Delsarte–Yudin bounds for 9 particles on the sphere S³ with the double-Gaussian potential exp(−1.5r²) − 0.25 exp(−0.375r²)

N = 9 classical particles lie on the unit sphere in ℝ⁴, and r is the chord between two. The energy E sums exp(−1.5r²) − 0.25 exp(−0.375r²) over all 36 pairs, and E₀ is its minimum. Particles may coincide.

Bounds are rounded outwards (lower ones down, upper ones up). Gaps and the slack on the trial come from the printed bounds, and shares of the slack are rounded so that they add up.

Write exp(−1.5r²) − 0.25 exp(−0.375r²) as f(t), with t = x·y = 1 − r²/2. The zonal polynomials of S³ are P₁ = t, P₂ = (4t² − 1)/3, P₃ = 2t³ − t, P₄ = (16t⁴ − 12t² + 1)/5, P₅ = (16t⁵ − 16t³ + 3t)/3, … By the addition theorem, each structure factor S_k = 1 + (2/9) Σ_pairs P_k(t) is a sum of squares. For h = Σ c_k P_k,
E = 40.5 c₀ − 4.5 h(1) + Σ_pairs (f − h) + 4.5 Σ_(k≥1) c_k S_k,
so E₀ ≥ 40.5 c₀ − 4.5 h(1) if h ≤ f and c₁, c₂, … ≥ 0. Numerically f = 0.00463 + 0.205 P₁ + 0.261 P₂ + 0.169 P₃ + 0.0752 P₄ + 0.0259 P₅ + 0.00727 P₆ + 0.00173 P₇ + 0.000356 P₈ + … No coefficient with 1 ≤ k ≤ 20 is below −10⁻⁵.

Linear programs find h, and interval arithmetic proves h ≤ f. The dual optimum (uncertified) gives a particle w partners at each contact point t, and its first negative S_k shows the least degree worth trying next.
degree | t (w) with w ≥ 0.01 | f(t) | lower bound | next S_k ≤ −0.002 (k ≤ 20) | seconds
1 | −0.125 (8) | −0.073 | −2.639 | S₂ = −1.5 | 0.03
2 | −1 (1.2), 0.036 (6.8) | −0.053, −0.066 | −2.302 | S₃ = −0.48 | 0.04
3 | −0.826 (1.8), 0.076 (6.2) | −0.059, −0.062 | −2.2254 | S₆ = −0.16 | 0.03
6 | −1 (0.15), −0.802 (1.7), 0.077 (6.2) | −0.053, −0.06, −0.062 | −2.2243 | – | 0.04

The best of 300 descents has, numerically, 2 kinds of site (5 + 4). Its pairs lie at t = −1 (×2), −0.809 (×5), 0 (×24), 0.309 (×5), where f = −0.05330, −0.05998, −0.06830, −0.02308 (at the unrounded t). Its S_k start 0, 0.037, 0, 2.5, 0.93, 0.52, 0.69, 1.8. Its verified energy gives −2.2243 ≤ E₀ ≤ −2.1611. Random positions average 0.167, so the correlation energy (the amount that the upper bound saves) is 2.328. Relative to the correlation energy, the gap is 21% at degree 1, 6.1% at 2, 2.8% at 3 and 2.7% at 6.

A short certificate is exactly
h = −0.02808 + 0.1081 P₁ + 0.1216 P₂ + 0.0403 P₃,
with h ≤ f proved on 10 subintervals. It has h(1) = 0.24192 against f(1) = 0.75, so E₀ ≥ −2.2259. Its slack on the trial is 0.0648. From unrounded values, S₂ supplies 31.3% of that. The table shares out the rest, assigning the trial's pairs to the nearest local minimum of f − h.
t | P₁, P₂, P₃ | f | h | pairs | share of slack
−0.825 | −0.825, 0.574, −0.298 | −0.05942 | −0.05945 | 7 | 5.2%
0.076 | 0.076, −0.326, −0.075 | −0.06248 | −0.06249 | 29 | 63.5%

The same h gives E₀ ≥ −0.01404N² − 0.12096N for every N.
N | lower | upper
7 | −1.535 | −1.410
8 | −1.8663 | −1.8525
9 | −2.2259 | −2.1611
10 | −2.6136 | −2.5381
11 | −3.030 | −2.900